Building the Kantorovich potential of five electrons on 8 sites of a square lattice

A finite lattice model has five electrons, at most two per site. The sites are A (1,0), B (1,1), C (3,1), D (1,2), E (2,2), F (3,2), G (0,3), H (1,3):

    A
    B   C
    D E F
  G H

The screened pair energy 200 exp(−r/3)/r is rounded to w = 143, 88, 51, 42, 28, 25, 22, 17 at squared distances r² = 1, 2, 4, 5, 8, 9, 10, 13. A pair on one site has w = 210. The mean occupations are ρ = A 1.95, B 1.25, C 0.35, D 0.45, E 0.35, F 0.25, G 0.2, H 0.2. A plan is a mixture of configurations (lists of occupied sites) with these means, and V is the least mean repulsion of any plan. No quantum state with these occupations has less.

The pair energies are
    A   B   C   D   E   F   G   H
A 210 143  42  51  42  28  22  25
B     210  51 143  88  42  42  51
C         210  42  88 143  17  28
D             210 143  51  88 143
E                 210 143  42  88
F                     210  22  42
G                         210 143
H                             210

Given any potential u on the sites, call a configuration's repulsion minus its sum of u its net energy. If c is the lowest of the 504 net energies, averaging gives V ≥ c + Σ u_i ρ_i. Start from u = 0. The lowest configuration is ACDFG, so V ≥ c = 42 + 51 + 28 + 22 + 42 + 143 + 17 + 51 + 88 + 22 = 506.

If every lowest configuration has at most k electrons in a set S, but ρ(S) > k, raising u on S by δ gains δ(ρ(S) − k), until a fuller configuration ties. Each step scans many sets for an S with a large gain. It lists the configurations that are lowest, then one that ties with them soonest and its present net energy.
1. S = ABDE has ρ = 4 but gets 2 from ACDFG. AACEG has 3 there, at 569, so δ = 63. Now u = (63, 63, 0, 63, 63, 0, 0, 0), c = 380, V ≥ 632.
2. S = AB has ρ = 3.2 but gets at most 2 from AACEG, ACDFG. AABFG has 3 there, at 702 − 63 − 63 − 63 = 513, so δ = 133. Now u = (196, 196, 0, 63, 63, 0, 0, 0), c = 114, V ≥ 791.6.
3. S = ABD has ρ = 3.65 but gets at most 3 from AABFG, AACEG. AABDF has 4 there, at 890 − 196 − 196 − 196 − 63 = 239, so δ = 125. Now u = (321, 321, 0, 188, 63, 0, 0, 0), c = −261, V ≥ 872.85.
4. S = BCEH has ρ = 2.15 but gets 1 from AABDF, AABFG. AABCD has 2 there, at 918 − 321 − 321 − 321 − 188 = −233, so δ = 28. Now u = (321, 349, 28, 188, 91, 0, 0, 28), c = −289, V ≥ 905.05.
5. S = AB has ρ = 3.2 but gets 3 from AABCD, AABDF, AABFG. AABBH has 4 there, at 1144 − 321 − 321 − 349 − 349 − 28 = −224, so δ = 65. Now u = (386, 414, 28, 188, 91, 0, 0, 28), c = −484, V ≥ 918.05.
6. S = ABCEF has ρ = 4.15 but gets 4 from AABBH, AABCD, AABDF, AABFG. AABBF has 5 there, at 1132 − 386 − 386 − 414 − 414 = −468, so δ = 16. Now u = (402, 430, 44, 188, 107, 16, 0, 28), c = −548, V ≥ 920.45.
7. S = BDE has ρ = 2.05 but gets at most 2 from AABBF, AABBH, AABCD, AABDF, AABFG. AABBE has 3 there, at 1252 − 402 − 402 − 430 − 430 − 107 = −519, so δ = 29. Now u = (402, 459, 44, 217, 136, 16, 0, 28), c = −606, V ≥ 921.9.
8. S = ACEFH has ρ = 3.1 but gets 3 from AABBE, AABBF, AABBH, AABCD, AABDF. AABCH has 4 there, at 760 − 402 − 402 − 459 − 44 − 28 = −575, so δ = 31. Now u = (433, 459, 75, 217, 167, 47, 0, 59), c = −699, V ≥ 925.
9. S = G has ρ = 0.2 but gets none from AABBE, AABBF, AABBH, AABCD, AABCH, AABDF. AABEG has 1 there, at 796 − 433 − 433 − 459 − 167 = −696, so δ = 3. Now u = (433, 459, 75, 217, 167, 47, 3, 59), c = −699, V ≥ 925.6.
10. S = BCDEFGH has ρ = 3.05 but gets 3 from AABBE, AABBF, AABBH, AABCD, AABCH, AABDF, AABEG. ABBCH has 4 there, at 795 − 433 − 459 − 459 − 75 − 59 = −690, so δ = 9. Now u = (433, 468, 84, 226, 176, 56, 12, 68), c = −726, V ≥ 926.05.

The lowest configurations can now be mixed into ρ, and such a plan attains the bound:
probability | configuration | repulsion | sum of u
0.25 | AABDF | 210 + 143 + 51 + 28 + 143 + 51 + 28 + 143 + 42 + 51 = 890 | 1616
0.2 | AABCD | 210 + 143 + 42 + 51 + 143 + 42 + 51 + 51 + 143 + 42 = 918 | 1644
0.2 | AABEG | 210 + 143 + 42 + 22 + 143 + 42 + 22 + 88 + 42 + 42 = 796 | 1522
0.15 | AABBE | 210 + 143 + 143 + 42 + 143 + 143 + 42 + 210 + 88 + 88 = 1252 | 1978
0.1 | AABCH | 210 + 143 + 42 + 25 + 143 + 42 + 25 + 51 + 51 + 28 = 760 | 1486
0.05 | AABBH | 210 + 143 + 143 + 25 + 143 + 143 + 25 + 210 + 51 + 51 = 1144 | 1870
0.05 | ABBCH | 143 + 143 + 42 + 25 + 210 + 51 + 51 + 51 + 51 + 28 = 795 | 1521
Hence V = 0.25·890 + 0.2·918 + 0.2·796 + 0.15·1252 + 0.1·760 + 0.05·1144 + 0.05·795 = 926.05, which is 472.12 below the mean field, ½Σ_ij w_ij ρ_i ρ_j ≈ 1398.17. Relative to that 472.12, the gap was 89% initially, 28% after step 2, 1.7% after step 5, 0.22% after step 8 and 0.095% after step 9.